The Hartree–Fock weight in HSP, from energy moments

HSP lies in the yz plane, with z pointing from S to P and H on the +y side. It has S–H = 1.39 Å, S–P = 1.99 Å and ∠HSP = 108°. Ĥ is the Coulomb Hamiltonian of 12 electrons (20 more are frozen) in 9 orbitals: 9a′² 10a′² 11a′² 12a′² 3a″² 13a′² of Hartree–Fock (RHF) in cc-pVDZ, and the 3 virtual combinations closest to the STO-3G space. Its rounded integrals define a finite-basis problem, not the continuum one. Energies are in mEh, with totals counted from E(RHF) = −738.797 Eh. The Fock levels are 9a′ −1023 (71% on S), 10a′ −732 (55% on P), 11a′ −551 (55% on S), 12a′ −448 (51% on S), 3a″ −429 (85% on S), 13a′ −301 (89% on P), 4a″ 92 (85% on P), 14a′ 333 (52% on P) and 15a′ 370 (50% on S). Percentages are uncertified weights of orbitals on atoms and, below, of vectors in excitations i → a of the RHF determinant (only the largest are listed).

ψ is the lowest of 1316 ¹A′ states (in Cs), with energy E₀. Bound w = |⟨Φ|ψ⟩|², for the RHF determinant Φ, from its Lanczos coefficients a_k (diagonal) and b_k, which encode its energy moments, and a sharp floor under the second level. Bounds are rounded outwards. Widths are taken from the printed bounds; other table entries, intermediate steps and diagnostics use unrounded values.

As exceptions, (V/D)², the share of the variance and the share of the slack come from the printed numbers.

The second ¹A′ level (93% 13a′² → 4a″²), rounded down, is β = 138. A verified Cholesky factorization of Ĥ − β plus a rank-one term proves that only ψ lies below it (this step needs the whole matrix, and is not timed below). So w is Φ's whole weight below 138. These are the heaviest excitations in ψ, each with the norm V and mean energy D of its part of ĤΦ, and the first-order weight (V/D)² (all uncertified):
excitation | coupling V | energy D | (V/D)² | weight in ψ
12a′ 3a″ → 4a″ 14a′ | 85 | 886 | 0.0092 | 0.0076
3a″² → 4a″² | 58 | 809 | 0.0051 | 0.0056
3a″ → 4a″ | 0 | – | 0 | 0.0056
11a′² → 15a′² | 83 | 1274 | 0.0042 | 0.0041
12a′² → 14a′² | 66 | 1024 | 0.0042 | 0.0028

Their V² make up 31% of the variance, b₁² = 263.71². With a₁ = 0, Cantelli's inequality gives w ≥ 138²/(138² + 263.71²) ≈ 0.214. Next, a₂ = 1336.47, so the Ritz values are 668.235 ∓ √(668.235² + 263.71²) = −50.15 and 1386.62. As E₀ is below the first, averaging (Ĥ − 1386.62)² in Φ gives w ≤ (263.71² + 1386.62²)/1436.77² ≈ 0.966 (Gauss). For the other side, the pivots of the Lanczos matrix minus β start from d₁ = −138, with d₂ = 1336.47 − 138 + 263.71²/138 = 1702.4. Closing the chain with a* = β + b₂²/d₂ = 138 + 561.75²/1702.4 = 323.4 makes β an eigenvalue, with the levels −100.5, 138 and 1622.3 (Gauss–Radau) and the lowest eigenvector (1, −0.3809, 0.5049). No spectrum with these moments has less weight below β (Chebyshev–Markov–Stieltjes), so w ≥ 1/(1 + 0.3809² + 0.5049²) ≈ 0.714.

Repeating this for 10 steps (22 ms to find a_k and b_k), the lowest levels also enclose E₀ (Lehmann, Ritz). The last column uses the uncertified w = 0.93785:
k | a_k | b_k | d_k | a* | E₀ ≥ | E₀ ≤ | w ≥ | w ≤ | width/(1 − w)
1 | 0 | 264 | −138 | −366 | −504.0 | 0 | 0.214 | 1 | 13
2 | 1336 | 562 | 1702 | 323 | −100.5 | −50.1 | 0.714 | 0.966 | 4.1
3 | 1989 | 947 | 1666 | 677 | −67.4 | −56.1 | 0.877 | 0.954 | 1.2
4 | 2359 | 1243 | 1682 | 1057 | −61.5 | −57.6 | 0.918 | 0.949 | 0.50
5 | 2484 | 1394 | 1427 | 1501 | −60.1 | −58.3 | 0.929 | 0.946 | 0.27
6 | 2727 | 1328 | 1226 | 1577 | −59.67 | −58.83 | 0.9331 | 0.9426 | 0.15
7 | 2784 | 1212 | 1207 | 1354 | −59.49 | −59.10 | 0.9351 | 0.9402 | 0.082
8 | 2554 | 1129 | 1200 | 1200 | −59.40 | −59.22 | 0.9363 | 0.9388 | 0.040
9 | 2707 | 1188 | 1507 | 1075 | −59.339 | −59.272 | 0.9370 | 0.9382 | 0.019
10 | 2653 | 1195 | 1579 | 1042 | −59.313 | −59.286 | 0.93750 | 0.93799 | 0.0079

At k = 3, 79% of the slack is in the lower bound, whose spectrum puts 0.086 at 138. The true second level has 0.00054, and the heaviest excited levels have 0.013 at 195 (76% 3a″ → 4a″), 0.0028 at 1060 (9.7% 11a′ 12a′ → 14a′²) and 0.0017 at 1270 (9.2% 11a′ 12a′ → 14a′ 15a′), uncertified. Lowering β to 39 or −20 would leave w ≥ 0.723 or 0.300. Knowing E₀ = −59.30 would give Eckart's w ≥ 138/197.30 ≈ 0.699, and Gordon's w ≤ 1/(1 + (59.30/263.71)²) ≈ 0.952, and then [0.908, 0.945] at k = 2, [0.930, 0.942] at k = 3 and [0.9351, 0.9396] at k = 4.

Varying ∠HSP, with new orbitals each time:
∠HSP | b₁ | a₂ | b₂ | β | w ≥ (Cantelli) | w at k = 2 | w later | heaviest excitation
90° | 262 | 1339 | 558 | 126 | 0.188 | [0.694, 0.966] | [0.9391, 0.9439] at k = 7 | 0.60% 12a′ 3a″ → 4a″ 14a′
108° | 264 | 1336 | 562 | 138 | 0.214 | [0.714, 0.966] | [0.9351, 0.9402] at k = 7 | 0.76% 12a′ 3a″ → 4a″ 14a′
120° | 266 | 1334 | 570 | 138 | 0.211 | [0.706, 0.965] | [0.9327, 0.9355] at k = 8 | 0.71% 12a′ 3a″ → 4a″ 14a′
140° | 269 | 1325 | 591 | 123 | 0.172 | [0.657, 0.964] | [0.9252, 0.9291] at k = 8 | 0.79% 12a′ 3a″ → 4a″ 14a′
160° | 267 | 1316 | 610 | 81 | 0.084 | [0.523, 0.964] | [0.9179, 0.9226] at k = 9 | 0.85% 3a″² → 4a″²